An electron outside a charged metal sphere

The sphere has radius a = 7 and charge 1, and the electron has ℓ = 2. At height z, with the centrifugal term included, v = 0.25/z − 0.25/(z + 14) − 6.5/(z + 7)² + 1/(z + 7). In atomic units H = −½ d²/dz² + V on the continuum z > 0, with a hard wall at 0 and V = −v. Enclose E, the lowest level.

Bounds are rounded outwards (lower ones down, upper ones up). Gaps and percentages come from the printed numbers.

Near 0, v ≈ 0.25/z − 3/392, and far out v ≈ 1/(z + 7) − 3/(z + 7)² + 171.5/(z + 7)⁴.

The positive function ψ = z (z + 0.29)^(−0.01914) exp(−0.224z) has
  Hψ/ψ = V − 0.025088 + 0.29/z − 0.07028736/(z + 0.29) − 0.0097531698/(z + 0.29)².
Interval arithmetic shows that this exceeds −0.056 everywhere, so by Barta's theorem E does too.
Some values, each from the unrounded v:
z | z·v | V | Hψ/ψ
0.2 | 0.249 | −1.25 | −0.00505
0.6 | 0.251 | −0.419 | −0.0516
2 | 0.280 | −0.140 | −0.0529
3 | 0.311 | −0.104 | −0.0543
5 | 0.375 | −0.0750 | −0.0558
6 | 0.406 | −0.0676 | −0.0558
10 | 0.509 | −0.0509 | −0.0539
20 | 0.665 | −0.0333 | −0.0473
30 | 0.748 | −0.0249 | −0.0427

Temple's E ≥ ⟨H⟩ − variance/(ρ − ⟨H⟩) needs a floor ρ under all but one level. Counting nodes in a staircase below V gives ρ = −0.0286. The trial φ = z exp(−0.25z) has Hφ = z (−0.03125)exp(−0.25z) + (V + 0.25/z)φ, so ⟨H⟩ ≈ 0.03125 − 0.08545 = −0.05420, the first term being kinetic, with variance 2.19e-5. Subtracting 2.19e-5/0.0256 gives E ≥ −0.05506.

Lehmann's and Ritz's bounds from z (1 + (α − 0.25)z)exp(−αz), with a geometric sequence of α chosen afresh in each row. The moments (uncertified) are Ritz's, and the variance is that of the mixture with the highest Temple bound. Gaps are relative to the binding at the best upper bound.
functions | first α | ratio | ⟨z⟩ | ⟨v⟩ | variance | lower | upper | gap/binding | seconds, given the α
1 | 0.25 | – | 6.00 | 0.0855 | 2.2e-5 | −0.05506 | −0.05420 | 0.016 | 0.008
2 | 0.24 | 2 | 6.39 | 0.0813 | 2.7e-7 | −0.0543980 | −0.0543904 | 1.4e-4 | 0.009
3 | 0.28 | 1.5 | 6.35 | 0.0815 | 6.8e-8 | −0.0543962 | −0.0543947 | 2.8e-5 | 0.01
5 | 0.3 | 1.3 | 6.33 | 0.0815 | 1.8e-9 | −0.054395920 | −0.054395904 | 2.9e-7 | 0.01

So −0.054395920 ≤ E ≤ −0.054395904. Half of the variance comes from z < 1.6 with one function, and from z < 19 with 5. Relative to the binding energy, the earlier lower bound falls short of the best upper one by 2.9% (Barta). The state is bound by about 1480 meV, 0.33 nm above the wall on average.

Some low levels:
level | lower | upper
1 | −0.054396 | −0.054395
2 | −0.027884 | −0.027883
3 | −0.017805 | −0.017804
4 | −0.012476 | −0.012474